Three-index inequalities that P, Q and G leave violated

Example 1: glycolonitrile with its C2–C3 bond stretched to 2.00 Å, in the valence orbitals of 6-31G

Glycolonitrile (C₂H₃NO, SMILES OCC#N, with its heavy atoms numbered from the left), with its C2–C3 bond stretched from 1.45 to 2.00 Å. Its nuclei are fixed at these points, in Å:
O 0.094 −0.373 −1.72
C2 −0.045 0.668 −0.783
C3 0.017 0.026 1.11
N 0.026 −0.385 2.176
H5 −0.56 −1.06 −1.545
H6 −0.99 1.22 −0.927
H7 0.792 1.353 −0.956
We keep 22 electrons in 19 localized RHF/6-31G valence orbitals, freeze 8 core electrons and leave out everything beyond the span of the intrinsic atomic orbitals (built on a minimal ANO-RCC basis). Filled in Hartree–Fock: 1 = sp(O), 2 = p(O), 3 = σ(O–C2), 4 = σ(O–H5), 5 = σ(C2–C3), 6 = σ(C2–H6), 7 = σ(C2–H7), 8 = σ(C3–N), 9 = π(C3–N), 10 = π′(C3–N), 11 = sp(N). Empty: 12 = σ*(O–C2), 13 = σ*(O–H5), 14 = σ*(C2–C3), 15 = σ*(C2–H6), 16 = σ*(C2–H7), 17 = σ*(C3–N), 18 = π*(C3–N), 19 = π*′(C3–N).

H is the Hamiltonian in these orbitals, defined by its integrals rounded to doubles, and E₀ is its lowest singlet energy, in this finite basis and not the continuum. Energies are in millihartree, measured from the Hartree–Fock energy, rounded to −206.59421 hartree. Hartree–Fock means the solution that our iterations reach, which need not be the lowest. Bounds are proved, rounding errors included, and other numbers are only computed. The bounds are rounded outwards, and the windows between them come from the printed numbers. A solve can stop short of its optimum, usually by under 0.1 millihartree, so two solves of the same program can differ slightly.

A lower bound L comes from a semidefinite program that writes H − L as a sum of squares, plus terms that vanish at this electron number and spin. The P, Q and G conditions supply the squares O†O in which O is a sum of terms a_p a_q (P), of terms a†_p a†_q (Q), or of terms a†_p a_q and a constant (G). The T2′ condition supplies (C + u)†(C + u) + (C + v)(C + v)†, whose three-body parts cancel. Here C is a sum of cubic terms a†_p a_q a_r, and u and v are sums of single annihilators. The T1 condition supplies C†C + CC† with C a sum of terms a_p a_q a_r. For a singlet, T1 and T2′ each split by the spin of C, into a doublet and a quartet part. The quartet part of T2′ has no u or v, so it is plain T2. The dual program minimizes the energy over one- and two-electron density matrices that give the vanishing terms a zero mean and no allowed square a negative one. No real state need have these relaxed density matrices. A square's mean is a quadratic form in its coefficients, so each condition says that this form's matrix has no negative eigenvalue. To write it, we normal-order the terms with respect to Hartree–Fock, and count distinct products of spin-orbital operators as orthonormal.

An upper bound comes from a trial state, for which we try two or more choices of orbitals and starting point, suggested by a rough solve with the whole T2′ doublet, and keep the most promising. Apart from the bound, we compute the state's second-order perturbation correction, from a random sample of its terms if there are too many to sum.

A selected-CI trial state of about 500,000 determinants in localized orbitals gives E₀ ≤ −269.3, and second-order perturbation theory would lower its energy by 0.45. P, Q and G give E₀ ≥ −334.3, so the window between the bounds is 65.0 wide.

We show by hand that no state has the relaxed density matrices of P, Q and G. Any C that is cubic in creators and annihilators has {C†, C} = C†C + CC† ≥ 0, and this anticommutator is at most a two-electron operator. To find short C that violate it, we take the terms that weigh most in the lowest eigenvectors of the T1 and T2 matrices, up to 900 for each spin and symmetry, and run a beam search over sums of up to four of them. Here are a few, picked for both violation and variety, with their coefficients rounded to integers. Spin orbitals are written as an orbital's number and a spin, n is a†a, and means are in thousandths. Everything is real, so ⟨{B†, A}⟩ = ⟨{A†, B}⟩.

Inequality 1 is of type T1, on 5 = σ(C2–C3), 14 = σ*(C2–C3) and 19 = π*′(C3–N).
Let C = a19↑ a14↑ a5↑.
{C†, C} = 1 − n5↑ − n14↑ − n19↑ + n5↑ n14↑ + n5↑ n19↑ + n14↑ n19↑
operator | trial state | relaxed
n5↑ | 968.2 | 959.2
n14↑ | 37.3 | 60.5
n19↑ | 37.0 | 45.4
n5↑ n14↑ | 11.4 | 22.3
n5↑ n19↑ | 33.6 | 27.2
n14↑ n19↑ | 1.6 | 11.2
At the relaxed density matrices:
⟨{C†, C}⟩ = 1000 − 959.2 − 60.5 − 45.4 + 22.3 + 27.2 + 11.2 = −4.4
That is negative, where the trial state gives 4.1. Imposing T1 on this triple of orbitals, with every choice of spins, raises the lower bound by 0.05.

Inequality 2 is of type T2, on 5 = σ(C2–C3), 10 = π′(C3–N) and 14 = σ*(C2–C3).
Let C = a†10↓ a14↑ a5↑.
{C†, C} = n10↓ + n5↑ n14↑ − n5↑ n10↓ − n10↓ n14↑
operator | trial state | relaxed
n10↓ | 965.5 | 955.9
n5↑ n14↑ | 11.4 | 22.3
n5↑ n10↓ | 937.0 | 927.6
n10↓ n14↑ | 34.5 | 54.4
At the relaxed density matrices:
⟨{C†, C}⟩ = 955.9 + 22.3 − 927.6 − 54.4 = −3.8
That is negative, where the trial state gives 5.4. Imposing T2′ on this triple of orbitals, with every choice of spins and any u and v, raises the lower bound by 0.02.

Inequality 3 is of type T2, on 10 = π′(C3–N), 18 = π*(C3–N) and 19 = π*′(C3–N).
Let A = a†18↑ a19↑ a10↑ and B = a†18↓ a10↓ a19↑.
{A†, A} = n18↑ − n10↑ n18↑ + n10↑ n19↑ − n18↑ n19↑
{B†, B} = n18↓ + n10↓ n19↑ − n18↓ n19↑ − n10↓ n18↓
{A†, B} = −a†10↑ a†18↓ a10↓ a18↑
operator | trial state | relaxed
n18↑ | 37.0 | 45.5
n10↑ n18↑ | 31.4 | 38.1
n10↑ n19↑ | 5.8 | 5.9
n18↑ n19↑ | 4.4 | 13.7
a†10↑ a†18↓ a10↓ a18↑ | −3.1 | −7.0
n18↓ | 37.0 | 45.5
n10↓ n19↑ | 15.9 | 16.0
n18↓ n19↑ | 9.9 | 20.3
n10↓ n18↓ | 31.4 | 38.1
At the relaxed density matrices:
⟨{A†, A}⟩ = 45.5 − 38.1 + 5.9 − 13.7 = −0.4
⟨{B†, B}⟩ = 45.5 + 16.0 − 20.3 − 38.1 = 3.1
⟨{A†, B}⟩ = 7.0
Take C = A − B. Then ⟨{C†, C}⟩ = −0.4 + 3.1 − 2·7.0 = −11.3.
That is negative, where the trial state gives 12.4. Imposing T2′ on these triples of orbitals, with every choice of spins and any u and v, raises the lower bound by 0.25.

Inequality 4 is of type T1, on 5 = σ(C2–C3), 10 = π′(C3–N), 14 = σ*(C2–C3), 17 = σ*(C3–N) and 19 = π*′(C3–N).
Let A = a14↑ a5↑ a19↓, B = a14↑ a10↑ a14↓ and D = a17↑ a14↑ a10↓.
{A†, A} = 1 − n5↑ − n14↑ − n19↓ + n5↑ n14↑ + n5↑ n19↓ + n14↑ n19↓
{B†, B} = 1 − n10↑ − n14↑ − n14↓ + n10↑ n14↑ + n10↑ n14↓ + n14↑ n14↓
{D†, D} = 1 − n14↑ − n17↑ − n10↓ + n14↑ n17↑ + n10↓ n14↑ + n10↓ n17↑
{A†, B} = a†5↑ a†19↓ a14↓ a10↑
{A†, D} = −a†5↑ a†19↓ a10↓ a17↑
{B†, D} = −a†10↑ a†14↓ a10↓ a17↑
operator | trial state | relaxed
n5↑ | 968.16 | 959.19
n14↑ | 37.29 | 60.47
n19↓ | 36.97 | 45.37
n5↑ n14↑ | 11.39 | 22.33
n5↑ n19↓ | 34.07 | 26.32
n14↑ n19↓ | 4.06 | 14.21
a†5↑ a†19↓ a14↓ a10↑ | 10.02 | 15.44
a†5↑ a†19↓ a10↓ a17↑ | −3.33 | −6.73
n10↑ | 965.51 | 955.94
n14↓ | 37.29 | 60.47
n10↑ n14↑ | 34.48 | 50.92
n10↑ n14↓ | 34.52 | 54.36
n14↑ n14↓ | 22.74 | 33.76
a†10↑ a†14↓ a10↓ a17↑ | −0.15 | −1.77
n17↑ | 8.82 | 11.38
n10↓ | 965.51 | 955.94
n14↑ n17↑ | 0.47 | 3.52
n10↓ n14↑ | 34.52 | 54.36
n10↓ n17↑ | 6.45 | 7.38
At the relaxed density matrices:
⟨{A†, A}⟩ = 1000 − 959.19 − 60.47 − 45.37 + 22.33 + 26.32 + 14.21 = −2.17
⟨{B†, B}⟩ = 1000 − 955.94 − 60.47 − 60.47 + 50.92 + 54.36 + 33.76 = 62.16
⟨{D†, D}⟩ = 1000 − 60.47 − 11.38 − 955.94 + 3.52 + 54.36 + 7.38 = 37.47
⟨{A†, B}⟩ = 15.44
⟨{A†, D}⟩ = 6.73
⟨{B†, D}⟩ = 1.77
Take C = 4A − B − D. Then ⟨{C†, C}⟩ = −16·2.17 + 62.16 + 37.47 − 8·15.44 − 8·6.73 + 2·1.77 = −108.91.
That is negative, where the trial state gives 88.57. Imposing T1 on these triples of orbitals, with every choice of spins, raises the lower bound by 0.19.

Inequality 5 is of type T2, on 5 = σ(C2–C3), 9 = π(C3–N), 10 = π′(C3–N), 14 = σ*(C2–C3), 18 = π*(C3–N) and 19 = π*′(C3–N).
Let A = a†5↓ a14↑ a5↑, B = a†9↓ a18↑ a5↑ and D = a†10↓ a19↑ a5↑.
{A†, A} = n5↓ + n5↑ n14↑ − n5↑ n5↓ − n5↓ n14↑
{B†, B} = n9↓ + n5↑ n18↑ − n5↑ n9↓ − n9↓ n18↑
{D†, D} = n10↓ + n5↑ n19↑ − n5↑ n10↓ − n10↓ n19↑
{A†, B} = −a†14↑ a†9↓ a5↓ a18↑
{A†, D} = −a†14↑ a†10↓ a5↓ a19↑
{B†, D} = −a†18↑ a†10↓ a9↓ a19↑
operator | trial state | relaxed
n5↓ | 968.2 | 959.2
n5↑ n14↑ | 11.4 | 22.3
n5↑ n5↓ | 957.9 | 955.3
n5↓ n14↑ | 13.6 | 24.9
a†14↑ a†9↓ a5↓ a18↑ | 10.0 | 15.3
a†14↑ a†10↓ a5↓ a19↑ | 10.0 | 15.4
n9↓ | 965.5 | 955.8
n5↑ n18↑ | 33.6 | 27.4
n5↑ n9↓ | 936.9 | 927.9
n9↓ n18↑ | 15.9 | 16.1
a†18↑ a†10↓ a9↓ a19↑ | −10.3 | −12.6
n10↓ | 965.5 | 955.9
n5↑ n19↑ | 33.6 | 27.2
n5↑ n10↓ | 937.0 | 927.6
n10↓ n19↑ | 15.9 | 16.0
At the relaxed density matrices:
⟨{A†, A}⟩ = 959.2 + 22.3 − 955.3 − 24.9 = 1.3
⟨{B†, B}⟩ = 955.8 + 27.4 − 927.9 − 16.1 = 39.2
⟨{D†, D}⟩ = 955.9 + 27.2 − 927.6 − 16.0 = 39.5
⟨{A†, B}⟩ = −15.3
⟨{A†, D}⟩ = −15.4
⟨{B†, D}⟩ = 12.6
Take C = 3A + B + D. Then ⟨{C†, C}⟩ = 9·1.3 + 39.2 + 39.5 − 6·15.3 − 6·15.4 + 2·12.6 = −68.6.
That is negative, where the trial state gives 66.0. Imposing T2′ on these triples of orbitals, with every choice of spins and any u and v, raises the lower bound by 0.46.

Inequality 6 is of type T1, on 5 = σ(C2–C3), 9 = π(C3–N), 14 = σ*(C2–C3), 17 = σ*(C3–N) and 18 = π*(C3–N).
Let A = a14↑ a5↑ a18↓, B = a14↑ a9↑ a14↓ and D = a17↑ a14↑ a9↓.
{A†, A} = 1 − n5↑ − n14↑ − n18↓ + n5↑ n14↑ + n5↑ n18↓ + n14↑ n18↓
{B†, B} = 1 − n9↑ − n14↑ − n14↓ + n9↑ n14↑ + n9↑ n14↓ + n14↑ n14↓
{D†, D} = 1 − n14↑ − n17↑ − n9↓ + n14↑ n17↑ + n9↓ n14↑ + n9↓ n17↑
{A†, B} = a†5↑ a†18↓ a14↓ a9↑
{A†, D} = −a†5↑ a†18↓ a9↓ a17↑
{B†, D} = −a†9↑ a†14↓ a9↓ a17↑
operator | trial state | relaxed
n5↑ | 968.16 | 959.19
n14↑ | 37.29 | 60.47
n18↓ | 37.01 | 45.53
n5↑ n14↑ | 11.39 | 22.33
n5↑ n18↓ | 34.14 | 26.43
n14↑ n18↓ | 4.05 | 14.37
a†5↑ a†18↓ a14↓ a9↑ | 10.01 | 15.34
a†5↑ a†18↓ a9↓ a17↑ | −3.32 | −6.66
n9↑ | 965.47 | 955.80
n14↓ | 37.29 | 60.47
n9↑ n14↑ | 34.45 | 50.35
n9↑ n14↓ | 34.51 | 53.74
n14↑ n14↓ | 22.74 | 33.76
a†9↑ a†14↓ a9↓ a17↑ | −0.16 | −1.78
n17↑ | 8.82 | 11.38
n9↓ | 965.47 | 955.80
n14↑ n17↑ | 0.47 | 3.52
n9↓ n14↑ | 34.51 | 53.74
n9↓ n17↑ | 6.45 | 7.31
At the relaxed density matrices:
⟨{A†, A}⟩ = 1000 − 959.19 − 60.47 − 45.53 + 22.33 + 26.43 + 14.37 = −2.06
⟨{B†, B}⟩ = 1000 − 955.80 − 60.47 − 60.47 + 50.35 + 53.74 + 33.76 = 61.11
⟨{D†, D}⟩ = 1000 − 60.47 − 11.38 − 955.80 + 3.52 + 53.74 + 7.31 = 36.92
⟨{A†, B}⟩ = 15.34
⟨{A†, D}⟩ = 6.66
⟨{B†, D}⟩ = 1.78
Take C = 4A − B − D. Then ⟨{C†, C}⟩ = −16·2.06 + 61.11 + 36.92 − 8·15.34 − 8·6.66 + 2·1.78 = −107.37.
That is negative, where the trial state gives 89.10. Imposing T1 on these triples of orbitals, with every choice of spins, raises the lower bound by 0.18.

Now we try longer operators. For each condition below we find the lowest eigenvector of its whole matrix at the relaxed density matrices of P, Q and G. We rank its cubic terms by their squared coefficient times their diagonal element's height above that eigenvalue. We take the highest, with every choice of spins on the same orbitals, and impose the condition on those alone, with any u and v for T2′. The eigenvalues are those of that smaller matrix, in thousandths. A negative eigenvalue is a violation, and any above −0.05 is shown as 0.

T1 quartet:
cubic terms | lowest eigenvalue | fifth | E₀ ≥ | gain
10 | −5.2 | 0 | −334.0 | 0.3
30 | −6.9 | −0.6 | −333.7 | 0.6
100 | −8.3 | −2.6 | −333.0 | 1.3
300 | −9.0 | −4.6 | −332.0 | 2.3
969 (all) | −9.1 | −6.3 | −326.7 | 7.6

T2 quartet:
cubic terms | lowest eigenvalue | fifth | E₀ ≥ | gain
10 | −10.3 | 0 | −333.3 | 1.0
30 | −13.8 | 0 | −332.1 | 2.2
100 | −16.5 | −2.3 | −330.3 | 4.0
300 | −17.7 | −5.4 | −326.0 | 8.3
1000 | −18.4 | −8.7 | −319.2 | 15.1
3249 (all) | −18.5 | −12.4 | −303.2 | 31.1

T2′ doublet:
cubic terms | lowest eigenvalue | fifth | E₀ ≥ | gain
17 | −9.7 | 0 | −333.3 | 1.0
49 | −23.6 | −2.8 | −329.9 | 4.4
146 | −32.7 | −5.8 | −325.7 | 8.6
438 | −40.4 | −10.5 | −318.0 | 16.3
1481 | −45.0 | −17.3 | −297.0 | 37.3
4187 | −47.1 | −26.0 | −279.9 | 54.4
6859 (all) | −47.3 | −34.0 | −272.6 | 61.7

Example 2: the molecule C₂H₅NO (SMILES C=NCO), in STO-3G

The definitions and methods carry over from above, with every symbol now referring to this example.

The molecule C₂H₅NO (SMILES C=NCO, with its heavy atoms numbered from the left). Its nuclei are fixed at these points, in Å:
C1 0.029 0.444 −1.437
N −0.057 −0.612 −0.771
C3 0.018 −0.626 0.654
O 0.077 0.608 1.317
H5 −0.035 0.37 −2.513
H6 0.177 1.443 −1.016
H7 −0.834 −1.23 1.001
H8 0.937 −1.16 0.919
H9 −0.748 1.085 1.171
We keep 24 electrons in 21 localized RHF/STO-3G orbitals, and freeze 8 core electrons. Filled in Hartree–Fock: 1 = σ(C1–N), 2 = π(C1–N), 3 = σ(C1–H5), 4 = σ(C1–H6), 5 = sp(N), 6 = σ(N–C3), 7 = σ(C3–O), 8 = σ(C3–H7), 9 = σ(C3–H8), 10 = sp(O), 11 = p(O), 12 = σ(O–H9). Empty: 13 = σ*(C1–N), 14 = π*(C1–N), 15 = σ*(C1–H5), 16 = σ*(C1–H6), 17 = σ*(N–C3), 18 = σ*(C3–O), 19 = σ*(C3–H7), 20 = σ*(C3–H8), 21 = σ*(O–H9).

Energies are in millihartree, measured from the Hartree–Fock energy, rounded to −205.23207 hartree.

A selected-CI trial state of about 1 million determinants in localized orbitals gives E₀ ≤ −256.9, and second-order perturbation theory would lower its energy by 0.48. P, Q and G give E₀ ≥ −341.9, so the window between the bounds is 85.0 wide.

Inequality 1 is of type T1, on 4 = σ(C1–H6), 14 = π*(C1–N) and 16 = σ*(C1–H6).
Let C = a16↑ a14↑ a4↑.
{C†, C} = 1 − n4↑ − n14↑ − n16↑ + n4↑ n14↑ + n4↑ n16↑ + n14↑ n16↑
operator | trial state | relaxed
n4↑ | 988.98 | 984.26
n14↑ | 51.46 | 76.08
n16↑ | 12.03 | 16.26
n4↑ n14↑ | 50.04 | 67.25
n4↑ n16↑ | 2.67 | 1.30
n14↑ n16↑ | 0.79 | 6.55
At the relaxed density matrices:
⟨{C†, C}⟩ = 1000 − 984.26 − 76.08 − 16.26 + 67.25 + 1.30 + 6.55 = −1.50
That is negative, where the trial state gives 1.03. Imposing T1 on this triple of orbitals, with every choice of spins, raises the lower bound by 0.04.

Inequality 2 is of type T1, on 4 = σ(C1–H6), 14 = π*(C1–N) and 16 = σ*(C1–H6).
Let C = a16↑ a14↑ a4↓.
{C†, C} = 1 − n14↑ − n16↑ − n4↓ + n14↑ n16↑ + n4↓ n14↑ + n4↓ n16↑
operator | trial state | relaxed
n14↑ | 51.46 | 76.08
n16↑ | 12.03 | 16.26
n4↓ | 988.98 | 984.26
n14↑ n16↑ | 0.79 | 6.55
n4↓ n14↑ | 50.16 | 66.98
n4↓ n16↑ | 3.27 | 1.75
At the relaxed density matrices:
⟨{C†, C}⟩ = 1000 − 76.08 − 16.26 − 984.26 + 6.55 + 66.98 + 1.75 = −1.32
That is negative, where the trial state gives 1.75. Imposing T1 on this triple of orbitals, with every choice of spins, raises the lower bound by 0.04.

Inequality 3 is of type T2, on 2 = π(C1–N), 4 = σ(C1–H6), 14 = π*(C1–N) and 16 = σ*(C1–H6).
Let A = a†4↓ a16↑ a4↑ and B = a†2↓ a14↑ a4↑.
{A†, A} = n4↓ + n4↑ n16↑ − n4↑ n4↓ − n4↓ n16↑
{B†, B} = n2↓ + n4↑ n14↑ − n2↓ n4↑ − n2↓ n14↑
{A†, B} = −a†16↑ a†2↓ a4↓ a14↑
operator | trial state | relaxed
n4↓ | 988.98 | 984.26
n4↑ n16↑ | 2.67 | 1.30
n4↑ n4↓ | 986.21 | 983.46
n4↓ n16↑ | 3.27 | 1.75
a†16↑ a†2↓ a4↓ a14↑ | −6.34 | −10.16
n2↓ | 950.49 | 943.01
n4↑ n14↑ | 50.04 | 67.25
n2↓ n4↑ | 941.06 | 934.60
n2↓ n14↑ | 10.21 | 27.32
At the relaxed density matrices:
⟨{A†, A}⟩ = 984.26 + 1.30 − 983.46 − 1.75 = 0.35
⟨{B†, B}⟩ = 943.01 + 67.25 − 934.60 − 27.32 = 48.34
⟨{A†, B}⟩ = 10.16
Take C = 4A − B. Then ⟨{C†, C}⟩ = 16·0.35 + 48.34 − 8·10.16 = −27.34.
That is negative, where the trial state gives 33.26. Imposing T2′ on these triples of orbitals, with every choice of spins and any u and v, raises the lower bound by 0.22.

Inequality 4 is of type T2, on 2 = π(C1–N), 3 = σ(C1–H5), 14 = π*(C1–N) and 15 = σ*(C1–H5).
Let A = a†3↓ a15↑ a3↑ and B = a†2↓ a14↑ a3↑.
{A†, A} = n3↓ + n3↑ n15↑ − n3↑ n3↓ − n3↓ n15↑
{B†, B} = n2↓ + n3↑ n14↑ − n2↓ n3↑ − n2↓ n14↑
{A†, B} = −a†15↑ a†2↓ a3↓ a14↑
operator | trial state | relaxed
n3↓ | 989.23 | 984.78
n3↑ n15↑ | 1.96 | 1.03
n3↑ n3↓ | 986.49 | 983.92
n3↓ n15↑ | 2.43 | 1.36
a†15↑ a†2↓ a3↓ a14↑ | −6.40 | −10.27
n2↓ | 950.49 | 943.01
n3↑ n14↑ | 50.03 | 67.89
n2↓ n3↑ | 941.32 | 935.23
n2↓ n14↑ | 10.21 | 27.32
At the relaxed density matrices:
⟨{A†, A}⟩ = 984.78 + 1.03 − 983.92 − 1.36 = 0.53
⟨{B†, B}⟩ = 943.01 + 67.89 − 935.23 − 27.32 = 48.35
⟨{A†, B}⟩ = 10.27
Take C = 4A − B. Then ⟨{C†, C}⟩ = 16·0.53 + 48.35 − 8·10.27 = −25.33.
That is negative, where the trial state gives 34.11. Imposing T2′ on these triples of orbitals, with every choice of spins and any u and v, raises the lower bound by 0.20.

Inequality 5 is of type T2, on 3 = σ(C1–H5), 13 = σ*(C1–N), 15 = σ*(C1–H5) and 16 = σ*(C1–H6).
Let A = a†16↑ a15↑ a3↑, B = a†13↑ a15↑ a3↑ and D = a†13↓ a16↓ a3↑.
{A†, A} = n16↑ + n3↑ n15↑ − n3↑ n16↑ − n15↑ n16↑
{B†, B} = n13↑ − n3↑ n13↑ + n3↑ n15↑ − n13↑ n15↑
{D†, D} = n13↓ − n3↑ n13↓ + n3↑ n16↓ − n13↓ n16↓
{A†, B} = a†13↑ a16↑ − n3↑ a†13↑ a16↑ − n15↑ a†13↑ a16↑
{A†, D} = a†15↑ a†13↓ a16↓ a16↑
{B†, D} = a†15↑ a†13↓ a16↓ a13↑
operator | trial state | relaxed
n16↑ | 12.03 | 16.26
n3↑ n15↑ | 1.96 | 1.03
n3↑ n16↑ | 11.44 | 10.98
n15↑ n16↑ | 0.20 | 5.66
a†13↑ a16↑ | 1.61 | 0.92
n3↑ a†13↑ a16↑ | 1.74 | 2.01
n15↑ a†13↑ a16↑ | 0.03 | −0.01
a†15↑ a†13↓ a16↓ a16↑ | −0.30 | −1.43
n13↑ | 10.43 | 14.22
n3↑ n13↑ | 9.87 | 8.69
n13↑ n15↑ | 0.22 | 5.95
a†15↑ a†13↓ a16↓ a13↑ | −0.14 | −0.99
n13↓ | 10.43 | 14.22
n3↑ n13↓ | 9.98 | 8.38
n3↑ n16↓ | 11.38 | 10.75
n13↓ n16↓ | 0.26 | 5.90
At the relaxed density matrices:
⟨{A†, A}⟩ = 16.26 + 1.03 − 10.98 − 5.66 = 0.65
⟨{B†, B}⟩ = 14.22 − 8.69 + 1.03 − 5.95 = 0.61
⟨{D†, D}⟩ = 14.22 − 8.38 + 10.75 − 5.90 = 10.69
⟨{A†, B}⟩ = 0.92 − 2.01 + 0.01 = −1.08
⟨{A†, D}⟩ = −1.43
⟨{B†, D}⟩ = −0.99
Take C = 3A + 3B + D. Then ⟨{C†, C}⟩ = 9·0.65 + 9·0.61 + 10.69 − 18·1.08 − 6·1.43 − 6·0.99 = −11.93.
That is negative, where the trial state gives 47.90. Imposing T2′ on these triples of orbitals, with every choice of spins and any u and v, raises the lower bound by 0.08.

Inequality 6 is of type T2, on 2 = π(C1–N), 5 = sp(N), 13 = σ*(C1–N), 14 = π*(C1–N) and 16 = σ*(C1–H6).
Let A = a†16↓ a16↑ a14↑, B = a†13↓ a16↑ a14↑ and D = a†5↓ a16↑ a2↑.
{A†, A} = n16↓ + n14↑ n16↑ − n14↑ n16↓ − n16↑ n16↓
{B†, B} = n13↓ + n14↑ n16↑ − n13↓ n14↑ − n13↓ n16↑
{D†, D} = n5↓ + n2↑ n16↑ − n2↑ n5↓ − n5↓ n16↑
{A†, B} = a†13↓ a16↓ − n14↑ a†13↓ a16↓ − n16↑ a†13↓ a16↓
{A†, D} = −a†14↑ a†5↓ a16↓ a2↑
{B†, D} = −a†14↑ a†5↓ a13↓ a2↑
operator | trial state | relaxed
n16↓ | 12.03 | 16.26
n14↑ n16↑ | 0.79 | 6.55
n14↑ n16↓ | 2.03 | 9.05
n16↑ n16↓ | 8.49 | 14.17
a†13↓ a16↓ | 1.61 | 0.92
n14↑ a†13↓ a16↓ | 0.58 | 1.49
n16↑ a†13↓ a16↓ | 0.50 | 0.68
a†14↑ a†5↓ a16↓ a2↑ | −3.53 | −6.24
n13↓ | 10.43 | 14.22
n13↓ n14↑ | 4.19 | 8.61
n13↓ n16↑ | 0.58 | 6.13
a†14↑ a†5↓ a13↓ a2↑ | −3.59 | −5.61
n5↓ | 993.87 | 982.51
n2↑ n16↑ | 10.65 | 9.96
n2↑ n5↓ | 945.40 | 931.27
n5↓ n16↑ | 11.68 | 11.40
At the relaxed density matrices:
⟨{A†, A}⟩ = 16.26 + 6.55 − 9.05 − 14.17 = −0.41
⟨{B†, B}⟩ = 14.22 + 6.55 − 8.61 − 6.13 = 6.03
⟨{D†, D}⟩ = 982.51 + 9.96 − 931.27 − 11.40 = 49.80
⟨{A†, B}⟩ = 0.92 − 1.49 − 0.68 = −1.25
⟨{A†, D}⟩ = 6.24
⟨{B†, D}⟩ = 5.61
Take C = 5A + B − D. Then ⟨{C†, C}⟩ = −25·0.41 + 6.03 + 49.80 − 10·1.25 − 10·6.24 − 2·5.61 = −40.54.
That is negative, where the trial state gives 74.21. Imposing T2′ on these triples of orbitals, with every choice of spins and any u and v, raises the lower bound by 0.07.

Inequality 7 is of type T2, on 2 = π(C1–N), 4 = σ(C1–H6), 13 = σ*(C1–N), 14 = π*(C1–N), 15 = σ*(C1–H5) and 16 = σ*(C1–H6).
Let A = a†13↑ a16↑ a4↑, B = a†16↓ a15↓ a4↑, D = a†14↓ a2↓ a16↑ and F = a†4↓ a15↓ a16↑.
{A†, A} = n13↑ − n4↑ n13↑ + n4↑ n16↑ − n13↑ n16↑
{B†, B} = n16↓ + n4↑ n15↓ − n4↑ n16↓ − n15↓ n16↓
{D†, D} = n14↓ + n2↓ n16↑ − n14↓ n16↑ − n2↓ n14↓
{F†, F} = n4↓ − n4↓ n16↑ + n15↓ n16↑ − n4↓ n15↓
{A†, B} = a†16↑ a†16↓ a15↓ a13↑
{A†, D} = −a†4↑ a†14↓ a2↓ a13↑
{A†, F} = −a†4↑ a†4↓ a15↓ a13↑
{B†, D} = 0
{B†, F} = −a†4↑ a†4↓ a16↓ a16↑
{D†, F} = a†2↓ a†4↓ a15↓ a14↓
operator | trial state | relaxed
n13↑ | 10.43 | 14.22
n4↑ n13↑ | 9.86 | 8.50
n4↑ n16↑ | 2.67 | 1.30
n13↑ n16↑ | 0.26 | 5.90
a†16↑ a†16↓ a15↓ a13↑ | −0.30 | −1.43
a†4↑ a†14↓ a2↓ a13↑ | −2.43 | −5.21
a†4↑ a†4↓ a15↓ a13↑ | 5.32 | 33.74
n16↓ | 12.03 | 16.26
n4↑ n15↓ | 10.32 | 9.61
n4↑ n16↓ | 3.27 | 1.75
n15↓ n16↓ | 0.20 | 5.66
a†4↑ a†4↓ a16↓ a16↑ | −87.29 | −104.38
n14↓ | 51.46 | 76.08
n2↓ n16↑ | 10.54 | 9.41
n14↓ n16↑ | 2.03 | 9.05
n2↓ n14↓ | 5.12 | 21.80
a†2↓ a†4↓ a15↓ a14↓ | −0.04 | 2.19
n4↓ | 988.98 | 984.26
n4↓ n16↑ | 3.27 | 1.75
n15↓ n16↑ | 0.62 | 5.72
n4↓ n15↓ | 10.39 | 9.83
At the relaxed density matrices:
⟨{A†, A}⟩ = 14.22 − 8.50 + 1.30 − 5.90 = 1.12
⟨{B†, B}⟩ = 16.26 + 9.61 − 1.75 − 5.66 = 18.46
⟨{D†, D}⟩ = 76.08 + 9.41 − 9.05 − 21.80 = 54.64
⟨{F†, F}⟩ = 984.26 − 1.75 + 5.72 − 9.83 = 978.40
⟨{A†, B}⟩ = −1.43
⟨{A†, D}⟩ = 5.21
⟨{A†, F}⟩ = −33.74
⟨{B†, F}⟩ = 104.38
⟨{D†, F}⟩ = 2.19
Take C = 15A − 4B − D + F. Then ⟨{C†, C}⟩ = 225·1.12 + 16·18.46 + 54.64 + 978.40 + 120·1.43 − 30·5.21 − 30·33.74 − 8·104.38 − 2·2.19 = −255.92.
That is negative, where the trial state gives 1108.63. Imposing T2′ on these triples of orbitals, with every choice of spins and any u and v, raises the lower bound by 0.11.

Now we try longer operators.

T1 doublet:
cubic terms | lowest eigenvalue | fifth | E₀ ≥ | gain
17 | −6.2 | 0 | −341.5 | 0.4
50 | −9.8 | −2.2 | −340.3 | 1.6
145 | −11.9 | −5.6 | −337.4 | 4.5
438 | −12.8 | −6.5 | −335.1 | 6.8
1368 | −13.3 | −8.6 | −325.8 | 16.1
3080 (all) | −13.4 | −11.4 | −302.1 | 39.8

T2 quartet:
cubic terms | lowest eigenvalue | fifth | E₀ ≥ | gain
10 | −2.0 | 0 | −341.8 | 0.1
30 | −4.7 | −0.6 | −341.3 | 0.6
100 | −8.0 | −2.9 | −339.1 | 2.8
300 | −9.6 | −4.0 | −336.2 | 5.7
1000 | −10.6 | −6.2 | −328.7 | 13.2
4410 (all) | −11.1 | −10.4 | −302.3 | 39.6

T2′ doublet:
cubic terms | lowest eigenvalue | fifth | E₀ ≥ | gain
15 | −1.0 | 0 | −341.9 | 0.0
50 | −11.0 | 0 | −340.0 | 1.9
166 | −20.7 | −2.4 | −334.5 | 7.4
480 | −29.1 | −11.9 | −315.6 | 26.3
1501 | −35.1 | −19.3 | −293.9 | 48.0
4250 | −38.0 | −26.0 | −275.8 | 66.1
9261 (all) | −38.7 | −33.8 | −259.9 | 82.0